8 repelling beads joined by 7 springs into a star with arms of 1, 1, 1, 1 and 3 springs

Classical beads a to h move in three dimensions. Each of the springs ab, bc, bd, be, bf, fg, gh has the energy r²/2, and each of the 28 pairs of beads adds 1/r³, r being their distance. Springs can cross. Enclose the lowest energy E₀.

Bounds are rounded outwards (lower ones down, upper ones up), the best c down, and energies in other dimensions up. Unless stated otherwise, gaps come from the printed bounds.

For any w > 0, 1/r³ ≥ m(w) − wr²/2 with m = (5/2)(w/3)^(3/5), and equality at w = 3/r⁵. Giving each pair a weight w leaves Σ m(w) plus a quadratic form in the positions, with the matrix Ω = L − L(w), where L is the springs' graph Laplacian and L(w) that of the weights. So Ω ⪰ 0 proves E₀ ≥ Σ m(w).

Equal weights. The degrees are 1, 5, 1, 1, 1, 2, 2, 1, and det(λ − L) = λ(λ − 1)³(λ⁴ − 11λ³ + 36λ² − 38λ + 8). Its lowest nonzero root, 0.2774, must cover the eigenvalue 8w of L(w), so w = 0.03467 (rounded down) and E₀ ≥ 4.81.

Paths. There are 7, 12, 5, 4 pairs at graph distances D = 1, 2, 3, 4. Try w = c/D⁵. By Cauchy–Schwarz a pair's r² is at most D times the sum of r² along a shortest path, so it loads each spring there by c/D⁴, shared equally among such paths. The loads, divided by c, are
bf: 1 + 5/16 + 5/81 + 4/256 = 1.3899
ab bc bd be: 1 + 4/16 + 1/81 + 1/256 = 1.2663
fg: 1 + 2/16 + 5/81 + 4/256 = 1.2024
gh: 1 + 1/16 + 1/81 + 4/256 = 1.0905
Loads up to 1 keep Ω ⪰ 0, so c ≈ 0.7195. The unrounded c gives m ≈ 1.0614, 0.1327, 0.0393, 0.0166 and E₀ ≥ 9.28. Testing Ω directly allows c = 0.8099, for 9.96.

Free weights. E is convex in the Gram matrix of the beads, so its minimum in 7 dimensions is easy to find, and its unrounded distances give the best w, here rounded down.
pairs | D | r | w | m | r in 3D
ab bc bd be | 1 | 1.356 | 0.655 | 1.00326 | 1.36–1.37
bf | 1 | 1.393 | 0.571 | 0.92395 | 1.40
fg | 1 | 1.301 | 0.804 | 1.13454 | 1.30
gh | 1 | 1.268 | 0.914 | 1.22528 | 1.27
ac ad ae cd ce de | 2 | 2.124 | 0.0694 | 0.26091 | 1.91–2.74
af cf df ef | 2 | 2.201 | 0.058 | 0.23427 | 2.01–2.39
bg | 2 | 2.694 | 0.0211 | 0.12771 | 2.70
fh | 2 | 2.569 | 0.0268 | 0.14742 | 2.57
ag cg dg eg | 3 | 3.341 | 0.0072 | 0.06700 | 3.10–3.58
bh | 3 | 3.962 | 0.00307 | 0.04017 | 3.97
ah ch dh eh | 4 | 4.536 | 0.00156 | 0.02676 | 4.27–4.79
Ω has the diagonal 0.07, 1.785, 0.07, 0.07, 0.07, 0.366, 0.232, 0.05, and exact elimination finds only the positive pivots 0.07, 0.09, 0.001, 0.0009, 0.0008, 0.05, 0.003. So E₀ ≥ 10.48. Weights of 14 digits (<0.01 s) give 10.49, and with the best of 150 descents in 3D,
10.49 ≤ E₀ ≤ 10.62.

Relative to the upper bound, the gap is 55% with equal weights, 13% with paths, 6.2% with the best c and 1.2% with free weights. The relaxed optimum spans 4 dimensions (numerically), with Σx² = 20.2, 2.25, 2.25, 2.25 along its principal axes. The trial has Σx² = 20.5, 3.75, 2.81. Of the gap, from unrounded values, under 0.1% is the quadratic form Ω, and the tangents lose over 99.9%, led by the rows of ac (77.8%), af (17.0%) and ag (3.5%). The best energies found in 1D (17.68) and in 2D (11.02) obey the same bound.